Casimir inequalities for a spin-(½, 5/2) Heisenberg strip with two sites, one triangle and five squares per cell

Each cell n ∈ ℤ has spins aₙ and bₙ of lengths ½ and 5/2 (ħ = 1), and

H = Σₙ [aₙ·aₙ₊₁ + aₙ·bₙ₊₁ + bₙ·aₙ₊₂ + aₙ·aₙ₊₂ + bₙ·bₙ₊₂].

Bound the ground-state energy per cell, e, in exact rationals by adding angular momenta.

Bounds are rounded outwards (lower ones down, upper ones up), but a fraction's decimal after ≈ is rounded to the nearest. The gap and percentages come from the printed bounds, and the one after “at most” is rounded up.

Averaged over n, let x = ⟨aₙ·aₙ₊₁⟩, y = ⟨aₙ·bₙ₊₁ + bₙ·aₙ₊₂⟩/2, z = ⟨aₙ·aₙ₊₂⟩ and u = ⟨bₙ·bₙ₊₂⟩, so that e = x + 2y + z + u. A block here is two groups of spins, with one coupling inside each and one between them. The pairs in a group of total length A add up to [A(A + 1) − Σs(s + 1)]/2, and groups of lengths A ≥ B have a scalar product in [−B(A + 1), AB]. A block's lowest level, averaged over its images under the lattice's symmetries, is a linear inequality on the means, and a linear program combines these.

Single bonds give x ≥ −3/4, y ≥ −7/4, z ≥ −3/4 and u ≥ −35/4, so e ≥ −3/4 − 7/2 − 3/4 − 35/4 = −55/4 = −13.75.

Blocks of three spins:
- (a₁ + a₂ + a₃)² ≥ 3/4 (spin ½ or more) puts its three pairs' sum at or above (3/4 − 3×3/4)/2, so 2x + z ≥ −3/4 (the last optimum had −9/4).
- a₃·(b₁ + b₄) ≥ −½×(5 + 1), so y ≥ −3/2 (was −7/4).
- a₃·(a₁ + b₁) ≥ −½×(3 + 1), so y + z ≥ −2 (was −5/2).
- b₃·(b₁ + b₅) ≥ −5/2×(5 + 1), so u ≥ −15/2 (was −35/4).
Then e = (1/2)(2x + z) + (3/2)y + (1/2)(y + z) + u ≥ −3/8 − 9/4 − 1 − 15/2 = −89/8 = −11.125. An optimal point is x = −1/8, y = −3/2, z = −1/2, u = −15/2.

Blocks of four spins:
- a₃·(a₁ + b₁ + b₄) ≥ −½×(11/2 + 1), so 2y + z ≥ −13/4 (was −7/2).
- b₃·(b₁ + a₂ + b₅) ≥ −5/2×(11/2 + 1), so y + 2u ≥ −65/4 (was −33/2).
Then e = (1/2)(2x + z) + (1/2)y + (1/2)(2y + z) + (1/2)(y + 2u) ≥ −3/8 − 3/4 − 13/8 − 65/8 = −87/8 = −10.875. An optimal point is x = −1/4, y = −3/2, z = −1/4, u = −59/8.

Blocks of five spins:
- b₃·(b₁ + a₂ + a₅ + b₅) ≥ −5/2×(6 + 1), so y + u ≥ −35/4 (was −71/8).
Then e = (1/2)(2x + z) + (1/2)(2y + z) + (y + u) ≥ −3/8 − 13/8 − 35/4 = −43/4 = −10.75. An optimal point is x = −1/4, y = −3/2, z = −1/4, u = −29/4. Such blocks of six gain nothing in x, y, z and u alone.

Bring in the uncoupled p = ⟨aₙ·bₙ + bₙ·aₙ₊₁⟩/2, q = ⟨aₙ·aₙ₊₃⟩, r = ⟨aₙ·bₙ₊₃ + bₙ·aₙ₊₄⟩/2 and t = ⟨bₙ·bₙ₊₄⟩, which must cancel in the end:
- With a₁ + b₂ + a₄ + b₄ of length 0, 1, 2, 3, 4, 5 or 6, 4 a₃·(a₁ + b₂ + a₄ + b₄) + a₁·b₂ + a₁·a₄ + a₁·b₄ + b₂·a₄ + b₂·b₄ + a₄·b₄ is at least −19/2, −25/2, −25/2, −23/2, −19/2, −13/2 or −5/2, so 4x + 6y + 4z + u + 5p + q + r ≥ −25/2.
- With a₁ + a₂ of length 0 or 1, −2 b₁·(a₁ + a₂) + 5 a₁·a₂ is at least 0 − 15/4 = −15/4 or −5 + 5/4 = −15/4, so 5x − 4p ≥ −15/4.
- a₃·(a₁ + b₁ + b₄ + a₅) ≥ −½×(6 + 1), so y + z ≥ −7/4.
- With b₁ + a₂ + a₅ + b₅ of length 0, 1, 2, 3, 4, 5 or 6, 12 b₃·(b₁ + a₂ + a₅ + b₅) + 5 (b₁·a₂ + b₁·a₅ + b₁·b₅ + a₂·a₅ + a₂·b₅ + a₅·b₅) is at least −95/2, −169/2, −233/2, −275/2, −295/2, −305/2 or −305/2, so 24y + 24u + 10p + 5q + 10r + 5t ≥ −305/2.
- With a₄ + b₄ of length 2 or 3, −6 a₁·(a₄ + b₄) + a₄·b₄ is at least −6 − 7/4 = −31/4 or −9 + 5/4 = −31/4, so p − 6q − 6r ≥ −31/4.
- With b₁ + a₂ and a₅ + b₅ of lengths (2, 2), (2, 3), (3, 2) or (3, 3), −3 (b₁ + a₂)·(a₅ + b₅) + 2 b₁·a₂ + 3 a₅·b₅ is at least −12 − 7/2 − 21/4 = −83/4, −18 − 7/2 + 15/4 = −71/4, −18 + 5/2 − 21/4 = −83/4 or −27 + 5/2 + 15/4 = −83/4, so 5p − 3q − 6r − 3t ≥ −83/4.
Then e = (13/3313)(4x + 6y + 4z + u + 5p + q + r) + (13/3313)(2x + z) + (647/3313)(5x − 4p) + (3248/3313)(y + z) + (275/6626)(24y + 24u + 10p + 5q + 10r + 5t) + (13/19878)(p − 6q − 6r) + (1375/19878)(5p − 3q − 6r − 3t) ≥ −325/6626 − 39/13252 − 9705/13252 − 5684/3313 − 83875/13252 − 403/79512 − 114125/79512 = −136093/13252 ≈ −10.2696.

All two-group blocks of up to six among nine consecutive spins (ordered a₁, b₁, a₂, …), with 12 unknowns, give e ≥ −10.0961 from 12 inequalities, a separate certificate that is not printed. The uncoupled p, q, r and t were picked with hindsight, by trying subsets of the means in this program's certificate.

From above, take products of blocks in which two groups at full length are coupled to their least total spin. The projection theorem gives the moments, and a bond between blocks has their product. Periods of 1, 2, 3 and 4 cells were searched.
- Single spins, repeated every four cells: point a₁, b₁, a₂, b₄ up and b₂, a₃, b₃, a₄ down. Then x = (2×1/4 − 2×1/4)/4 = 0, y = (−6×5/4 + 2×5/4)/8 = −5/8, z = −1/4 and u = −25/4, so e ≤ −31/4 = −7.75.
- Pairs: nothing lower was found.
- Up to four spins, repeated every four cells: couple b₁ + b₄ (spin 5) with a₃ to total spin 9/2, pointing down, so that, for example, ⟨b₁·a₃⟩ = −3/2, ⟨bᶻ₁⟩ = −27/11 and ⟨aᶻ₃⟩ = 9/22; likewise b₃ + b₆ with a₅, pointing up; couple a₂ with a₄ to a singlet, so that ⟨a₂·a₄⟩ = −3/4. Then x = 0, y = (−4×3/2 + 4×0)/8 = −3/4, z = (−2×81/484 − 3/4 + 0)/4 = −525/1936 and u = −729/121, so e ≤ −15093/1936 ≈ −7.7960.

Numerically, locally translation-invariant density matrices on 7 spins certify e ≥ −10.864 (4 s for the best cluster tried), and a matrix-product state of bond dimension 32 certifies e ≤ −9.342 (2 s). The gap between the rational bounds −10.0961 (from all two-group blocks) and −15093/1936 is 2.30, about 25% of |e| ≈ 9.342. By the numerical bounds, the rational lower bound's own error is at most 33% of that gap.

The matrix-product state has x = −0.0227, y = −1.0377, z = −0.2792, u = −6.9653, p = 0.8342, q = 0.0279, r = 0.8504 and t = 5.5211 (uncertified). Its excess over −136093/13252, which includes its own error, is the sum of each inequality's slack times its multiplier:

inequality | slack | multiplier | product
4x + 6y + 4z + u + 5p + q + r ≥ −25/2 | 3.1502 | 13/3313 | 0.0124
2x + z ≥ −3/4 | 0.4254 | 13/3313 | 0.0017
5x − 4p ≥ −15/4 | 0.2997 | 647/3313 | 0.0585
y + z ≥ −7/4 | 0.4331 | 3248/3313 | 0.4246
24y + 24u + 10p + 5q + 10r + 5t ≥ −305/2 | 5.0190 | 275/6626 | 0.2083
p − 6q − 6r ≥ −31/4 | 3.3144 | 13/19878 | 0.0022
5p − 3q − 6r − 3t ≥ −83/4 | 3.1716 | 1375/19878 | 0.2194

These products, from the rounded means, add up to 0.9271.

With coupling J on the u bonds, e = x + 2y + z + Ju. Keep to coupled pairs. Other blocks can then be used too:
- a₃·(a₁ + a₅) ≥ −½×(1 + 1), so z ≥ −1/2.

J | optimal x, y, z, u | e ≥
0 to 3/2 | −1/4, −3/2, −1/4, −29/4 | −7/2 − (29/4)J
3/2 to 4 | −1/8, −5/4, −1/2, −15/2 | −25/8 − (15/2)J